Ground-state phase diagram of the Ising model on the hexagonal diamond lattice

The infinite hexagonal diamond lattice has sites (1,0,−1), (0,0,0), (0,0,3), (1,0,4), repeated with periods (1,1,0), (−1,2,0) and (0,0,8), with metric R² = 8x² + 8xy + 8y² + z². Each site has a spin σ = ±1, and H = Σ J σᵢσⱼ + Σ Y σᵢσⱼσₖσₗ, counting each pair once, with couplings labelled by symmetry class. Y acts on every image of the tetrahedron (0,−1,−1), (1,0,−1), (0,0,0), (0,0,3) (3 per site).

class | R² | example | pairs per site
1 | 9 | (1,0,−1) to (0,0,0), Δz = ±1 | 3/2
1′ | 9 | (0,0,0) to (0,0,3), Δz = ±3 | 1/2
2 | 24 | (0,0,0) to (1,1,0), Δz = 0 | 3

Bound the ground-state energy per site, E₀, for all real J₁, J₁′, J₂ and Y.

With spatial averages C = ⟨σᵢσⱼ⟩ and U = ⟨σᵢσⱼσₖσₗ⟩, the energy per site is E = (3/2)J₁C₁ + (1/2)J₁′C₁′ + 3J₂C₂ + 3YU. An inequality that holds in every state of a small cluster can be averaged over all the cluster's symmetry images. That makes it a linear constraint on these moments in any configuration, periodic or not. Below, a, b, c, … are the values on a cluster's sites, in order, and brackets give the classes of their pairs.

On the triangle a (1,0,−1), b (0,0,0), c (1,1,0) [ab, ac in class 1; bc in 2], ⟨(b+c−a)²⟩ = 3 − 4C₁ + 2C₂ ≥ 1, as the sum is odd, so L₁ = 1 − 2C₁ + C₂ ≥ 0.
On the sites of L₁, (a+b+c)² ≥ 1 gives L₂ = 1 + 2C₁ + C₂ ≥ 0.
On the tetrahedron a (0,−1,−1), b (1,0,−1), c (0,0,0), d (0,0,3), add these lines, whose means follow the arrows:
  −cd → −C₁′
  −ab → −C₂
  abcd → U
Over 2⁴ states the least sum is −1, so L₃ = 1 − C₁′ − C₂ + U ≥ 0.
On the sites of L₃, add:
  cd → C₁′
  −ab → −C₂
  −abcd → −U
Over 2⁴ states the least sum is −1, so L₄ = 1 + C₁′ − C₂ − U ≥ 0.
On the centred tetrahedron a (1,0,−4), b (1,0,−1), c (2,−1,0), d (0,0,0), e (1,1,0), add:
  −ab → −C₁′
  cd + ce + de → 3C₂
  −(abcd + abce + abde) → −3U
Over 2⁵ states the least sum is −1, so L₅ = 1 − C₁′ + 3C₂ − 3U ≥ 0.
On the sites of L₅, add:
  ab → C₁′
  cd + ce + de → 3C₂
  abcd + abce + abde → 3U
Over 2⁵ states the least sum is −1, so L₆ = 1 + C₁′ + 3C₂ + 3U ≥ 0.

These enclose a polytope with 8 vertices. As E is linear, its least value at a vertex bounds E₀ from below.

vertex | k with Lₖ = 0 | C₁ | C₁′ | C₂ | U | E
I | 1, 3, 4, 5 | 1 | 1 | 1 | 1 | (3J₁ + J₁′ + 6J₂ + 6Y)/2
II | 1, 3, 4, 6 | 1 | −1 | 1 | −1 | (3J₁ − J₁′ + 6J₂ − 6Y)/2
III | 2, 3, 4, 5 | −1 | 1 | 1 | 1 | (J₁′ + 6J₂ + 6Y − 3J₁)/2
IV | 2, 3, 4, 6 | −1 | −1 | 1 | −1 | (6J₂ − 3J₁ − J₁′ − 6Y)/2
V | 1, 3, 5, 6 | 1/3 | 1 | −1/3 | −1/3 | (J₁ + J₁′ − 2J₂ − 2Y)/2
VI | 1, 4, 5, 6 | 1/3 | −1 | −1/3 | 1/3 | (J₁ − J₁′ − 2J₂ + 2Y)/2
VII | 2, 3, 5, 6 | −1/3 | 1 | −1/3 | −1/3 | (J₁′ − J₁ − 2J₂ − 2Y)/2
VIII | 2, 4, 5, 6 | −1/3 | −1 | −1/3 | 1/3 | (2Y − J₁ − J₁′ − 2J₂)/2

Periodic structures realize these:
I: σ = +1 everywhere.
II: σ = −1 only where 2x − 2y + 3z ≡ 2, 3 mod 6 (4-site cell).
III: σ = −1 only where x − y ≡ 0 mod 3 (4-site cell).
IV: σ = −1 only where z ≡ 0 mod 2 (4-site cell).
V: σ = −1 only where x − y ≡ 0, 1 mod 6 (8-site cell).
VI: σ = −1 only where x + y + z ≡ 0 mod 2 (8-site cell).
VII: σ = −1 only where x + y ≡ 0 mod 2 (8-site cell).
VIII: σ = −1 only where x − y + 3z ≡ 0, 1 mod 6 (8-site cell).

As all 8 are realized, the bound is always exact. A realized vertex is a ground state wherever no adjacent vertex (in brackets) is lower, for example:
VI: J₁ + J₁′ + 4J₂ + 2Y ≥ 0 (I), J₁ + 4J₂ ≥ 4Y (II), J₁′ ≥ 2Y (V), J₁ ≤ 0 (VIII).
VII: 4J₂ + 4Y ≥ J₁ (III), 4J₂ ≥ J₁ + J₁′ + 2Y (IV), J₁ ≥ 0 (V), 2Y ≥ J₁′ (VIII).
VIII: J₁′ + 4J₂ + 2Y ≥ J₁ (III), 4J₂ ≥ J₁ + 4Y (IV), J₁ ≥ 0 (VI), J₁′ ≥ 2Y (VII).

The last table starts from the box in which each moment has its own range, and admits the Lₖ by cluster size. It counts the region's vertices and those that a structure realizes. The searches whose results were kept took 1 s.

inequalities | vertices | realized | relative volume
none | 16 | 4 | 10.1
up to 3 sites | 12 | 4 | 5.06
up to 4 sites | 8 | 4 | 2.53
up to 5 sites | 8 | 8 | 1.00